Umbrella motion of 5-aminooxazole

Let x measure the pyramidal distortion at the N of NH₂ in 5-aminooxazole (SMILES Nc1cnco1), as mass-weighted distance from planarity along a relaxed path, in units of 0.82 √u Å. In cm⁻¹, on the whole line,

H = −25.1 d²/dx² + V, V = −2428.3x² + 2037.1x⁴.

V was fitted to MP2/def2-TZVP energies for |x| ≤ 1.0 (rms error 10 cm⁻¹); the rounded numbers define H. Bound the lowest even and odd levels, E₀ and E₁, and their difference δ. All claims are about this model, not about experiment.

Bounds, including derived ones and any figure marked "at most", are rounded outwards (lower ones down, upper ones up). Widths, ratios and the percentage come from the printed numbers.

V has minima of −723.7 at x = ±0.772, with harmonic quantum 698.3. A tangent to V as a function of x² is an oscillator that lies under it:

V ≈ −733.4 + 16.22x² + 2037.1(x² − 0.6)².

Dropping the last term gives E₀ ≥ −714, from −733.4 + √(25.1·16.22). That falls short of the best upper bound below by 97% of the zero-point energy, 316.8. The tangent at x² = 0.63 gives E₁ ≥ −632, from −808.5 + 3√(25.1·138.446).

Bazley and Fox keep part of what was dropped: R² ≥ RPR for any projector P. For that take

V = −6600.204 + 4905.26x² + 2037.1(x² − 1.8)².

Its oscillator has states |n⟩ at −6600.204 + 350.887(2n + 1), and R = x² − 1.8 has ⟨n|R|n⟩ = 0.03577(2n + 1) − 1.8 and ⟨n + 2|R|n⟩ = 0.03577√((n + 1)(n + 2)). The rest of V is 2037.1R². With P on the first N states of a given parity, only finitely many levels move. For N = 1, R|0⟩ = −1.764|0⟩ + 0.05058|2⟩, so the even block is

[91.2, −181.8; −181.8, −4840.6],

with lowest eigenvalue at least −4848; the first unmoved even level is −3442. The smaller of the two bounds E₀, and is still below the tangent bound. Upper ends in the table are Ritz values in the same N + 1 states.

N | E₀ | E₁ | δ | width/final δ | time
1 | [−4848, −94] | [−4149, −72] | [−4055, 4776] | 620 | 7 ms
2 | [−3454, −245] | [−2762, −272] | [−2517, 3182] | 400 | 9 ms
4 | [−763, −398] | [−410, −390] | [−12, 373] | 27 | 7 ms
6 | [−407.66, −406.90] | [−393.07, −392.71] | [13.8, 15.0] | 0.085 | 10 ms
8 | [−406.9255, −406.9242] | [−392.7373, −392.7353] | [14.1869, 14.1902] | 0.00023 | 10 ms
10 | [−406.9243194, −406.9243104] | [−392.735497, −392.735483] | [14.188813, 14.188837] | 1.7×10⁻⁶ | 10 ms

The two brackets separate at N = 6. At N = 4 the lower bound on E₀ is off by at most 360 and the upper one by at most 9.0. The last row also gives E₂ in [46.950455, 46.950540] and E₃ in [243.42247, 243.42254]. Since E₀ < V(0) = 0, the ground state of 5-aminooxazole dips at planarity; the higher eigenvalues of the last row's matrices show that exactly 2 levels lie below the barrier. The splitting is 425.36 to 425.38 GHz. E₃ − E₂ is 14 times δ. The semiclassical estimate 698.3·exp(−2.529)/√(eπ) = 19.1, with the barrier integral at the harmonic level, is 1.35 times δ.

With the same V and other masses, and R chosen afresh for each:

change | kinetic coefficient | N | E₀ | δ | lower end/14.188813
D for H on the N of NH₂ | 14.4 | 12 | [−474.099, −474.098] | [2.2685, 2.2686] | 0.160
T for H on the N of NH₂ | 10.6 | 12 | [−506.984, −506.983] | [0.64607, 0.64609] | 0.0455

Gaps and ratios use the printed bounds unless stated. Intermediate decimals and uncertified values are each rounded from full precision. The final bounds are the row N = 10, and the worked block is the row N = 1.